Casimir bounds for a Heisenberg magnet on a graph of eight sites and nine bonds

Site i has spin sᵢ and spin vector Sᵢ (ħ = 1). Enclose the lowest eigenvalue E₀ of
  (a) H = 5S₁·S₂ + 2S₂·S₃ + S₃·S₄ + 2S₃·S₅ + 2S₄·S₆ + S₅·S₆ + S₅·S₇ + 2S₆·S₈ + 5S₇·S₈, with all spins 1/2
  (b) H = S₁·S₂ + 3S₂·S₃ − S₃·S₄ + 3S₃·S₅ − S₄·S₆ − S₅·S₆ + 3S₅·S₇ + S₆·S₈ + 3S₇·S₈, with spin 3/2 on sites 1, 2 and 4; 2 on sites 3, 5, 6 and 8; 1 on site 7
  (c) H = S₁·S₂ + S₂·S₃ + S₃·S₄ + S₃·S₅ + S₄·S₆ + S₅·S₆ + S₅·S₇ + S₆·S₈ + S₇·S₈, with spin 1 on site 1; 1/2 on sites 2, 3, 4, 5, 6, 7 and 8

Bounds are rounded outwards (lower ones down, upper ones up). Percentages come from the rounded numbers as printed.

(a) Giving each term its own lowest eigenvalue, E₀ ≥ −63/4. Larger blocks can do better, and the addition of angular momenta solves some of them.

If the spins of two groups of sites add up to p ≥ q, the scalar product of their spin vectors is at least −q(p + 1). Allowing stars (a site with some of its neighbours), write H as the sum of the left sides in
  4S₁·S₂ ≥ −4·(1/2)·(3/2) = −3
  5S₇·S₈ ≥ −5·(1/2)·(3/2) = −15/4
  S₂·(S₁ + S₃) ≥ −(1/2)·2 = −1
  S₃·(S₂ + S₄ + S₅) ≥ −(1/2)·(5/2) = −5/4
  S₅·(S₃ + S₆ + S₇) ≥ −5/4
  2S₆·(S₄ + S₈) ≥ −2·(1/2)·2 = −2
The shared terms add up: 4 + 1 = 5 for S₁·S₂; 1 + 1 = 2 for S₂·S₃, S₃·S₅. So E₀ ≥ −49/4 = −12.25. Allowing bipartite blocks (two groups with every bond between them) gains nothing.

For an upper bound, take a + 3b, where a = (1,2)(3,4)(5,6)(7,8), b = (1,2)(3,5)(4,6)(7,8) are products of singlets (↑↓ − ↓↑)/√2. Between two of them, Sᵢ·Sⱼ is −3/4 or 3/4 times the overlap if their bonds link i to j in an odd or even number of steps, and otherwise 0. So
  ⟨a|H|a⟩ = (3/4)(−5 − 1 − 1 − 5) = −9
  ⟨a|b⟩ = 1/2, ⟨a|H|b⟩ = (3/8)(−5 − 1 − 2 − 2 − 1 − 5) = −6
  ⟨b|H|b⟩ = (3/4)(−5 − 2 − 2 − 5) = −21/2
and ⟨H⟩ = [−9 + 6·(−6) + 9·(−21/2)]/[1 + 6·(1/2) + 9] = −279/26 ≤ −10.7307.

Hence −12.25 ≤ E₀ ≤ −10.7307, a gap of 14% of the trial energy's depth below the spectrum's mean (at 0). Numerically (uncertified) E₀ ≈ −11.0553, so the lower bound has 79% of the slack.

(b) Term by term, E₀ ≥ −277/4.

Allowing stars, write H as the sum of the left sides in
  −S₃·S₄ ≥ −3
  −S₄·S₆ ≥ −3
  −S₅·S₆ ≥ −4
  S₂·(S₁ + S₃) ≥ −(3/2)·(9/2) = −27/4
  2S₃·(S₂ + S₅) ≥ −2·2·(9/2) = −18
  S₅·(S₃ + S₇) ≥ −2·4 = −8
  2S₇·(S₅ + S₈) ≥ −2·1·5 = −10
  S₈·(S₆ + S₇) ≥ −8
Here 1 + 2 = 3 for S₂·S₃, S₅·S₇; 2 + 1 = 3 for S₃·S₅, S₇·S₈. So E₀ ≥ −243/4 = −60.75. Allowing bipartite blocks gains nothing.

For an upper bound, take the state with
  S₃ and S₂ + S₅ (spin 7/2) coupled to spin 3/2 down, with scalar product −9 and ⟨S₂ᶻ⟩ = −81/70, ⟨S₃ᶻ⟩ = 6/5, ⟨S₅ᶻ⟩ = −54/35
  S₈ and S₆ + S₇ (spin 3) coupled to spin 1 up, with scalar product −8 and ⟨S₆ᶻ⟩ = 4/3, ⟨S₇ᶻ⟩ = 2/3, ⟨S₈ᶻ⟩ = −1
  S₁ᶻ = S₄ᶻ = 3/2
In a group of sites at its largest spin p, Sᵢ acts as sᵢ/p times the group's spin, and an inner bond gives sᵢsⱼ. The moments follow from a rule: if spins p and q are coupled to total spin S with Sᶻ = S, the first has the mean z component [S(S+1) + p(p+1) − q(q+1)]/(2S + 2). A bond between separate factors of the state gives ⟨Sᵢᶻ⟩⟨Sⱼᶻ⟩. This gives ⟨H⟩ = (3/2)·(−81/70) + 3·(−27/7) − (6/5)·(3/2) + 3·(−36/7) − (3/2)·(4/3) − (−54/35)·(4/3) + 3·(−54/35)·(2/3) − 16/3 + 3·(−8/3) ≤ −46.8976.

Hence −60.75 ≤ E₀ ≤ −46.8976, a gap of 30% of the trial energy's depth below the spectrum's mean (at 0).

(c) Term by term, E₀ ≥ −7.

Allowing stars, write H as the sum of the left sides in
  S₁·S₂ ≥ −1
  S₃·(S₂ + S₄ + S₅) ≥ −(1/2)·(5/2) = −5/4
  S₆·(S₄ + S₅ + S₈) ≥ −5/4
  S₇·(S₅ + S₈) ≥ −1
So E₀ ≥ −9/2 = −4.5. Allowing bipartite blocks gains nothing.

For an upper bound, take the state with
  S₁ and S₂ coupled to spin 1/2 up, with scalar product −1 and ⟨S₁ᶻ⟩ = 2/3, ⟨S₂ᶻ⟩ = −1/6
  S₄ + S₅ + S₈ (spin 3/2) and S₃ + S₆ + S₇ (spin 3/2) coupled to spin 0, with scalar product −15/4
This gives ⟨H⟩ = −1 − 5/12 − 5/12 − 5/12 − 5/12 − 5/12 − 5/12 − 5/12 = −47/12 ≤ −3.9166.

Hence −4.5 ≤ E₀ ≤ −3.9166, a gap of 15% of the trial energy's depth below the spectrum's mean (at 0). Numerically E₀ ≈ −4.2254, so the upper bound has 53% of the slack.